Ground-state bootstrap of a chain of quartic oscillators

On the whole of ℝ⁴, with ħ = 1, H = ½(p_x² + p_y² + p_z² + p_w²) + V and
  V = 0.25(x⁴ + y⁴ + z⁴ + w⁴) + [(x − y)⁴ + (y − z)⁴ + (z − w)⁴].
Bound the ground energy E₀ on both sides.

Bounds, including derived ones, are rounded outwards (lower ones down, upper ones up). Widths and growth factors come from the printed numbers, and keep two significant digits.

Expanded, V = 1.25x⁴ − 4x³y + 6x²y² − 4xy³ + 2.25y⁴ − 4y³z + 6y²z² − 4yz³ + 2.25z⁴ − 4z³w + 6z²w² − 4zw³ + 1.25w⁴. The ground state is invariant under (x, y, z, w) → (−x, −y, −z, −w) and (x, y, z, w) → (w, z, y, x). The partial derivatives of V are
  V_x = 5x³ − 12x²y + 12xy² − 4y³
  V_y = −4x³ + 12x²y − 12xy² + 9y³ − 12y²z + 12yz² − 4z³
  V_z = −4y³ + 12y²z − 12yz² + 9z³ − 12z²w + 12zw² − 4w³
  V_w = −4z³ + 12z²w − 12zw² + 5w³
Stationarity, ⟨[H, O]⟩ = 0, gives
  O = xp_x: ⟨p_x²⟩ = 5⟨x⁴⟩ − 12⟨x³y⟩ + 12⟨x²y²⟩ − 4⟨xy³⟩
  O = yp_y: ⟨p_y²⟩ = −4⟨x³y⟩ + 12⟨x²y²⟩ − 12⟨xy³⟩ + 9⟨y⁴⟩ − 12⟨y³z⟩ + 12⟨y²z²⟩ − 4⟨yz³⟩
  O = xp_y − yp_x: −4⟨x⁴⟩ + 7⟨x³y⟩ − 3⟨xy³⟩ − 12⟨xy²z⟩ + 12⟨xyz²⟩ − 4⟨xz³⟩ + 4⟨y⁴⟩ = 0
  O = xp_z − zp_x: −5⟨x³z⟩ + 12⟨x²yz⟩ − 4⟨xy³⟩ − 12⟨xyz²⟩ + 9⟨xz³⟩ − 12⟨xz²w⟩ + 12⟨xzw²⟩ − 4⟨xw³⟩ + 4⟨y³z⟩ = 0
  O = yp_w − wp_y: 4⟨x³w⟩ − 12⟨x²yw⟩ + 12⟨xy²w⟩ − 9⟨y³w⟩ + 12⟨y²zw⟩ − 4⟨yz³⟩ − 12⟨yzw²⟩ + 5⟨yw³⟩ + 4⟨z³w⟩ = 0
  O = zp_w − wp_z: 4⟨y³w⟩ − 12⟨y²zw⟩ + 12⟨yz²w⟩ − 4⟨z⁴⟩ + 3⟨z³w⟩ − 7⟨zw³⟩ + 4⟨w⁴⟩ = 0
So E₀ = ⟨ε⟩, with ε = 3.75x⁴ − 12x³y + 18x²y² − 12xy³ + 6.75y⁴ − 12y³z + 18y²z² − 12yz³ + 6.75z⁴ − 12z³w + 18z²w² − 12zw³ + 3.75w⁴.

Every state has ⟨O†O⟩ ≥ 0, and the ground state also has ⟨O†[H, O]⟩ ≥ 0, as O cannot lower its energy. For O = ∂_x + W, with a polynomial W, these are ⟨P⟩ ≥ 0 and ⟨N⟩ ≥ 0, where
  P = xV_x + W² − W_x, N = ½V_xx − 2WV_x + 0.5|∇W|², and likewise in the other variables.

From below:
  O = ∂_x + 1.5x − 0.6y − 0.1z: P₁ = 5x⁴ − 12x³y + 12x²y² − 4xy³ + 2.25x² − 1.8xy − 0.3xz + 0.36y² + 0.12yz + 0.01z² − 1.5
  O = ∂_y − 0.6x + 1.9y − 0.5z − 0.1w: P₂ = −4x³y + 12x²y² − 12xy³ + 9y⁴ − 12y³z + 12y²z² − 4yz³ + 0.36x² − 2.28xy + 0.6xz + 0.12xw + 3.61y² − 1.9yz − 0.38yw + 0.25z² + 0.1zw + 0.01w² − 1.9
  O = ∂_z − 0.1x − 0.5y + 1.9z − 0.6w: P₃ = −4y³z + 12y²z² − 12yz³ + 9z⁴ − 12z³w + 12z²w² − 4zw³ + 0.01x² + 0.1xy − 0.38xz + 0.12xw + 0.25y² − 1.9yz + 0.6yw + 3.61z² − 2.28zw + 0.36w² − 1.9
  O = ∂_w − 0.1y − 0.6z + 1.5w: P₄ = −4z³w + 12z²w² − 12zw³ + 5w⁴ + 0.01y² + 0.12yz − 0.3yw + 0.36z² − 1.8zw + 2.25w² − 1.5
  ε − 0.5P₁ − 0.5P₂ − 0.5P₃ − 0.5P₄ = 1.25x⁴ − 4x³y + 6x²y² − 4xy³ + 2.25y⁴ − 4y³z + 6y²z² − 4yz³ + 2.25z⁴ − 4z³w + 6z²w² − 4zw³ + 1.25w⁴ − 1.31x² + 1.99xy + 0.04xz − 0.12xw − 2.115y² + 1.78yz + 0.04yw − 2.115z² + 1.99zw − 1.31w² + 3.4
This is 2.46 plus a sum of squares, whose exact Gram matrix has size 11.
Hence E₀ ≥ 2.46.

From above:
  O = ∂_x + 2.9x − 0.4y − 0.1z: N₅ = −29x⁴ + 73.6x³y + x³z − 79.2x²y² − 2.4x²yz + 32.8xy³ + 2.4xy²z − 3.2y⁴ − 0.8y³z + 7.5x² − 12xy + 6y² + 4.29
  O = ∂_y − 0.4x + 3.9y − 0.4z − 0.1w: N₆ = −3.2x⁴ + 40.8x³y − 3.2x³z − 0.8x³w − 103.2x²y² + 9.6x²yz + 2.4x²yw + 100.8xy³ − 19.2xy²z − 2.4xy²w + 9.6xyz² − 3.2xz³ − 70.2y⁴ + 100.8y³z + 1.8y³w − 103.2y²z² − 2.4y²zw + 40.8yz³ + 2.4yz²w − 3.2z⁴ − 0.8z³w + 6x² − 12xy + 13.5y² − 12yz + 6z² + 7.77
  O = ∂_z − 0.1x − 0.4y + 3.9z − 0.4w: N₇ = −0.8xy³ + 2.4xy²z − 2.4xyz² + 1.8xz³ − 2.4xz²w + 2.4xzw² − 0.8xw³ − 3.2y⁴ + 40.8y³z − 3.2y³w − 103.2y²z² + 9.6y²zw + 100.8yz³ − 19.2yz²w + 9.6yzw² − 3.2yw³ − 70.2z⁴ + 100.8z³w − 103.2z²w² + 40.8zw³ − 3.2w⁴ + 6y² − 12yz + 13.5z² − 12zw + 6w² + 7.77
  O = ∂_w − 0.1y − 0.4z + 2.9w: N₈ = −0.8yz³ + 2.4yz²w − 2.4yzw² + yw³ − 3.2z⁴ + 32.8z³w − 79.2z²w² + 73.6zw³ − 29w⁴ + 6z² − 12zw + 7.5w² + 4.29
  −ε − 0.19N₅ − 0.13N₆ − 0.13N₇ − 0.19N₈ = 2.176x⁴ − 7.288x³y + 0.226x³z + 0.104x³w + 10.464x²y² − 0.792x²yz − 0.312x²yw − 7.232xy³ + 1.728xy²z + 0.312xy²w − 0.936xyz² + 0.182xz³ + 0.312xz²w − 0.312xzw² + 0.104xw³ + 3.4y⁴ − 6.256y³z + 0.182y³w + 8.832y²z² − 0.936y²zw − 6.256yz³ + 1.728yz²w − 0.792yzw² + 0.226yw³ + 3.4z⁴ − 7.232z³w + 10.464z²w² − 7.288zw³ + 2.176w⁴ − 2.205x² + 3.84xy − 3.675y² + 3.12yz − 3.675z² + 3.84zw − 2.205w² − 3.6504
This is −5.6 plus a sum of squares, whose exact Gram matrix has size 11.
Hence E₀ ≤ 5.6.

Give weight 1 to x, y, z and w and weight 2 to each momentum. Both conditions, for all O up to a total weight, and stationarity, for products of two such O, form a semidefinite program in the moments. Its least and greatest ⟨H⟩ bound E₀, and its duals are checked exactly. The width between the bounds is relative to the zero-point energy, E₀ − min V ≈ 3.45.

constraints | free moments | lower | upper | width | seconds
⟨V⟩ with position moments only | 25 | 0 | none | — | 0.03
weight 2, without ⟨O†[H, O]⟩ ≥ 0 | 23 | 2.55 | none | — | 0.04
weight 2 (19 operators) | 23 | 2.55 | 4.84 | 0.66 | 0.07
weight 3 (55 operators) | 79 | 3.4470 | 3.548 | 0.029 | 0.5
weight 4 (140 operators) | 209 | 3.454731 | 3.4561 | 4.0×10⁻⁴ | 11

Trial states give E₀ ≤ 3.96 (Hartree product) and E₀ ≤ 3.454777 (15 oscillator states a variable). The bootstrap's upper bound passes the first at weight 3.

With constraints left out at weight 3, each bound's distance from the opposite end of the best interval, [3.454731, 3.454777], grows by the factor in brackets:

restriction | lower | upper
momenta appear in no product | 3.434 (×2.7) | 4.62 (×12)
no O above weight 2 mixes three variables | 3.4460 (×1.1) | 3.549 (×1.0)
⟨O†O⟩ only without momenta | 1.22 (×290) | 4.67 (×13)
⟨O†[H, O]⟩ ≥ 0 only to weight 2, stationarity kept | 2.55 (×120) | 4.84 (×15)
no O of weight 3 acts on y or z | 2.83 (×80) | 4.57 (×12)

The same constraints bound other means. The further columns are uncertified.

mean of | certified at weight 3 | a loose optimum at weight 2, without ⟨O†[H, O]⟩ ≥ 0 | Hartree product state
x² | [0.305, 0.323] | 0.3971 | 0.22
y² | [0.257, 0.270] | 0.33 | 0.17
xy | [0.115, 0.128] | 0.14 | 0 within 10⁻⁴
yw | [0.059, 0.073] | 0.066 | 0 within 10⁻⁴
x⁴ | [0.273, 0.299] | 0.2514 | 0.14
p_x² | [0.983, 1.018] | 0.74 | 1.14

The loose optimum has ⟨x⁴⟩/⟨x²⟩² = 1.59, while the true ratio is in [2.61, 3.22]. O = x + y + z + w − 0.02x³ − 0.08x²y − 0.03x²z − 0.03yw² − 0.08zw² − 0.02w³ has zero mean, ⟨O[H, O]⟩ ≤ 1.8607 and ⟨O²⟩ ≥ 1.991, so E₁ − E₀ ≤ 0.935 (diagonalization gives 0.902). The variance of y is at least 0.257, so the dipole sum rule makes its polarizability at least 4 × 0.257² ≥ 0.264.